A sum of squares for free fermions on a graph of six sites and nine bonds

The c are fermion operators, and n = c†c. There are N particles. Enclose the lowest eigenvalue E₀ of
  (a) H = n₁ + n₂ − n₆ + (2c†₁c₂ − c†₂c₃ + 2c†₂c₄ + 2c†₂c₅ + 2c†₃c₄ + 2c†₃c₅ + 2c†₄c₅ − c†₄c₆ − c†₅c₆ + h.c.); N = 2
  (b) H = −2n₂ − n₄ − n₅ − 2n₆ − (3c†₁c₂ + c†₂c₃ + 3c†₂c₄ + 3c†₂c₅ + c†₃c₄ + c†₃c₅ + 3c†₄c₅ − c†₄c₆ − c†₅c₆ + h.c.); N = 4

Bounds are rounded outwards (lower ones down, upper ones up). Unless stated otherwise, percentages come from the rounded numbers as printed.

(a) The aim is to write the energy as a constant plus squares A†A, whose means cannot be negative. H is unchanged by complex conjugation and the site permutation (4 5). Average the ground state over the group that these generate, and write ≃ between operators that then have equal means. Then H ≃ n₁ + n₂ − n₆ + 4c†₁c₂ − 2c†₂c₃ + 8c†₂c₄ + 8c†₃c₄ + 4c†₄c₅ − 4c†₄c₆. Take
  A₁ = 8c₁ + 5c₂ − c₃ + c₆
    A₁†A₁ = 64n₁ + 25n₂ + n₃ + n₆ + (40c†₁c₂ − 8c†₁c₃ + 8c†₁c₆ − 5c†₂c₃ + 5c†₂c₆ − c†₃c₆ + h.c.) ≃ 64n₁ + 25n₂ + n₃ + n₆ + 80c†₁c₂ − 16c†₁c₃ + 16c†₁c₆ − 10c†₂c₃ + 10c†₂c₆ − 2c†₃c₆
  A₂ = 9c₃ + 7c₄ + 7c₅ − 2c₆
    A₂†A₂ = 81n₃ + 49n₄ + 49n₅ + 4n₆ + (63c†₃c₄ + 63c†₃c₅ − 18c†₃c₆ + 49c†₄c₅ − 14c†₄c₆ − 14c†₅c₆ + h.c.) ≃ 81n₃ + 98n₄ + 4n₆ + 252c†₃c₄ − 36c†₃c₆ + 98c†₄c₅ − 56c†₄c₆
  A₃ = c₁ + 7c₂ + 4c₄ + 5c₅ − 2c₆
    A₃†A₃ = n₁ + 49n₂ + 16n₄ + 25n₅ + 4n₆ + (7c†₁c₂ + 4c†₁c₄ + 5c†₁c₅ − 2c†₁c₆ + 28c†₂c₄ + 35c†₂c₅ − 14c†₂c₆ + 20c†₄c₅ − 8c†₄c₆ − 10c†₅c₆ + h.c.) ≃ n₁ + 49n₂ + 41n₄ + 4n₆ + 14c†₁c₂ + 18c†₁c₄ − 4c†₁c₆ + 126c†₂c₄ − 28c†₂c₆ + 40c†₄c₅ − 36c†₄c₆
  A₄ = 2c†₁ − 6c†₂ − 6c†₃ + 9c†₄ + 3c†₆
    A₄†A₄ = 166 − 4n₁ − 36n₂ − 36n₃ − 81n₄ − 9n₆ + (12c†₁c₂ + 12c†₁c₃ − 18c†₁c₄ − 6c†₁c₆ − 36c†₂c₃ + 54c†₂c₄ + 18c†₂c₆ + 54c†₃c₄ + 18c†₃c₆ − 27c†₄c₆ + h.c.) ≃ 166 − 4n₁ − 36n₂ − 36n₃ − 81n₄ − 9n₆ + 24c†₁c₂ + 24c†₁c₃ − 36c†₁c₄ − 12c†₁c₆ − 72c†₂c₃ + 108c†₂c₄ + 36c†₂c₆ + 108c†₃c₄ + 36c†₃c₆ − 54c†₄c₆
  (Σn − 2) ≃ −2 + n₁ + n₂ + n₃ + 2n₄ + n₆, whose mean is 0
Let W = 3A₁†A₁ + 2A₂†A₂ + 4A₃†A₃ + 2A₄†A₄ − 99(Σn − 2), and compare it with the energy term by term:
operator | coefficient in W | in 90H
c†₁c₂ | 3·80 + 4·14 + 2·24 = 344 | 360
c†₂c₃ | 3·(−10) + 2·(−72) = −174 | −180
c†₂c₄ | 4·126 + 2·108 = 720 | 720
c†₃c₄ | 2·252 + 2·108 = 720 | 720
c†₄c₅ | 2·98 + 4·40 = 356 | 360
c†₄c₆ | 2·(−56) + 4·(−36) + 2·(−54) = −364 | −360
n₁ | 3·64 + 4 + 2·(−4) − 99 = 89 | 90
n₂ | 3·25 + 4·49 + 2·(−36) − 99 = 100 | 90
n₆ | 3 + 2·4 + 4·4 + 2·(−9) − 99 = −90 | −90
c†₁c₃ | 3·(−16) + 2·24 = 0 | 0
c†₁c₆ | 3·16 + 4·(−4) + 2·(−12) = 8 | 0
c†₂c₆ | 3·10 + 4·(−28) + 2·36 = −10 | 0
n₃ | 3 + 2·81 + 2·(−36) − 99 = −6 | 0
c†₃c₆ | 3·(−2) + 2·(−36) + 2·36 = −6 | 0
n₄ | 2·98 + 4·41 + 2·(−81) − 99·2 = 0 | 0
c†₁c₄ | 4·18 + 2·(−36) = 0 | 0
1 | 2·166 − 99·(−2) = 530 | 0
So 90H ≃ W − 530 + n₁ − 10n₂ + 6n₃ + 16c†₁c₂ − 8c†₁c₆ − 6c†₂c₃ + 10c†₂c₆ + 6c†₃c₆ + 4c†₄c₅ + 4c†₄c₆. As ⟨W⟩ ≥ 0 and products of n's have means in [0, 1] and the other terms in [−½, ½], E₀ ≥ (−530 − 10 − 8 − 4 − 3 − 5 − 3 − 2 − 2)/90 = −63/10 = −6.3.

For an upper bound, take the state (unnormalized; a ket lists its sites' occupations, and its own creation operators stand in the order of those sites):
  |100100⟩ − |100010⟩ − 2|010100⟩ + 2|010010⟩ − 2|001100⟩ + 2|001010⟩ − 3|000110⟩ − |000101⟩ + |000011⟩ on sites 1, 2, 3, 4, 5 and 6, with ⟨c†₁c₂⟩ = −4/29, ⟨c†₂c₃⟩ = ⟨n₂⟩ = 8/29, ⟨c†₂c₄⟩ = ⟨c†₂c₅⟩ = ⟨c†₃c₄⟩ = ⟨c†₃c₅⟩ = −6/29, ⟨c†₄c₅⟩ = −10/29, ⟨c†₄c₆⟩ = ⟨c†₅c₆⟩ = 3/29, ⟨n₁⟩ = ⟨n₆⟩ = 2/29
This gives 4·(−4/29) − 2·(8/29) + 16·(−6/29) + 4·(−10/29) − 4·(3/29) = −180/29 from the hopping and 8/29 from the site terms. So ⟨H⟩ = −172/29 ≤ −5.9310.

Hence −6.3 ≤ E₀ ≤ −5.9310, a gap of 5.9% of the energy that the trial state gains by hopping (6.207). Numerically (uncertified) E₀ ≈ −5.9448, so the lower bound has 96% of the slack. Of the unrounded lower bound's slack in the ground state, in shares rounded to add up, the squares in turn hold under 1%, under 1%, 8%, 1%, and the leftover terms 91%.

(b) Average as before. Then H ≃ −2n₂ − 2n₄ − 2n₆ − 6c†₁c₂ − 2c†₂c₃ − 12c†₂c₄ − 4c†₃c₄ − 6c†₄c₅ + 4c†₄c₆. Take
  A₁ = c₁ − c₂ + c₅
    A₁†A₁ = n₁ + n₂ + n₅ − (c†₁c₂ − c†₁c₅ + c†₂c₅ + h.c.) ≃ n₁ + n₂ + n₄ − 2c†₁c₂ + 2c†₁c₄ − 2c†₂c₄
  A₂ = c†₄ + c†₅ − 2c†₆
    A₂†A₂ = 6 − n₄ − n₅ − 4n₆ − (c†₄c₅ − 2c†₄c₆ − 2c†₅c₆ + h.c.) ≃ 6 − 2n₄ − 4n₆ − 2c†₄c₅ + 8c†₄c₆
  A₃ = 4c†₁ − 2c†₃ − 3c†₄ − 3c†₅
    A₃†A₃ = 38 − 16n₁ − 4n₃ − 9n₄ − 9n₅ + (8c†₁c₃ + 12c†₁c₄ + 12c†₁c₅ − 6c†₃c₄ − 6c†₃c₅ − 9c†₄c₅ + h.c.) ≃ 38 − 16n₁ − 4n₃ − 18n₄ + 16c†₁c₃ + 48c†₁c₄ − 24c†₃c₄ − 18c†₄c₅
  A₄ = 4c†₁ + 8c†₂ + 2c†₃ + 5c†₄ + 5c†₅
    A₄†A₄ = 134 − 16n₁ − 64n₂ − 4n₃ − 25n₄ − 25n₅ − (32c†₁c₂ + 8c†₁c₃ + 20c†₁c₄ + 20c†₁c₅ + 16c†₂c₃ + 40c†₂c₄ + 40c†₂c₅ + 10c†₃c₄ + 10c†₃c₅ + 25c†₄c₅ + h.c.) ≃ 134 − 16n₁ − 64n₂ − 4n₃ − 50n₄ − 64c†₁c₂ − 16c†₁c₃ − 80c†₁c₄ − 32c†₂c₃ − 160c†₂c₄ − 40c†₃c₄ − 50c†₄c₅
  (Σn − 4) ≃ −4 + n₁ + n₂ + n₃ + 2n₄ + n₆, whose mean is 0
Let W = 16A₁†A₁ + 8A₂†A₂ + A₃†A₃ + A₄†A₄ + 16(Σn − 4):
operator | in W | in 16H
c†₁c₂ | 16·(−2) − 64 = −96 | −96
c†₂c₃ | −32 | −32
c†₂c₄ | 16·(−2) − 160 = −192 | −192
c†₃c₄ | −24 − 40 = −64 | −64
c†₄c₅ | 8·(−2) − 18 − 50 = −84 | −96
c†₄c₆ | 8·8 = 64 | 64
n₂ | 16 − 64 + 16 = −32 | −32
n₄ | 16 + 8·(−2) − 18 − 50 + 16·2 = −36 | −32
n₆ | 8·(−4) + 16 = −16 | −32
n₁ | 16 − 16 − 16 + 16 = 0 | 0
c†₁c₄ | 16·2 + 48 − 80 = 0 | 0
c†₁c₃ | 16 − 16 = 0 | 0
n₃ | −4 − 4 + 16 = 8 | 0
1 | 8·6 + 38 + 134 + 16·(−4) = 156 | 0
So 16H ≃ W − 156 − 8n₃ + 4n₄ − 16n₆ − 12c†₄c₅. Thus E₀ ≥ (−156 − 8 − 16 − 6)/16 = −93/8 = −11.625.

For an upper bound, take the state:
  |111100⟩ + |111010⟩ − 6|111001⟩ + 7|101101⟩ + 7|101011⟩ + 6|011101⟩ + 6|011011⟩ on sites 1, 2, 3, 4, 5 and 6, with ⟨c†₁c₂⟩ = 21/52, ⟨c†₂c₃⟩ = ⟨c†₃c₄⟩ = ⟨c†₃c₅⟩ = 0, ⟨c†₂c₄⟩ = ⟨c†₂c₅⟩ = 21/104, ⟨c†₄c₅⟩ = ⟨n₄⟩ = ⟨n₅⟩ = 43/104, ⟨c†₄c₆⟩ = ⟨c†₅c₆⟩ = −3/104, ⟨n₂⟩ = 55/104, ⟨n₆⟩ = 103/104
This gives −6·(21/52) − 12·(21/104) − 6·(43/104) + 4·(−3/104) = −387/52 from the hopping and −2·(55/104) − 2·(43/104) − 2·(103/104) = −201/52 from the site terms. So ⟨H⟩ = −147/13 ≤ −11.3076.

Hence −11.625 ≤ E₀ ≤ −11.3076, a gap of 4.3% of the energy that the trial state gains by hopping (7.442). Numerically E₀ ≈ −11.3151, so the lower bound has 98% of the slack. The squares hold 13%, 21%, 9%, under 1%, and the leftover terms 57%.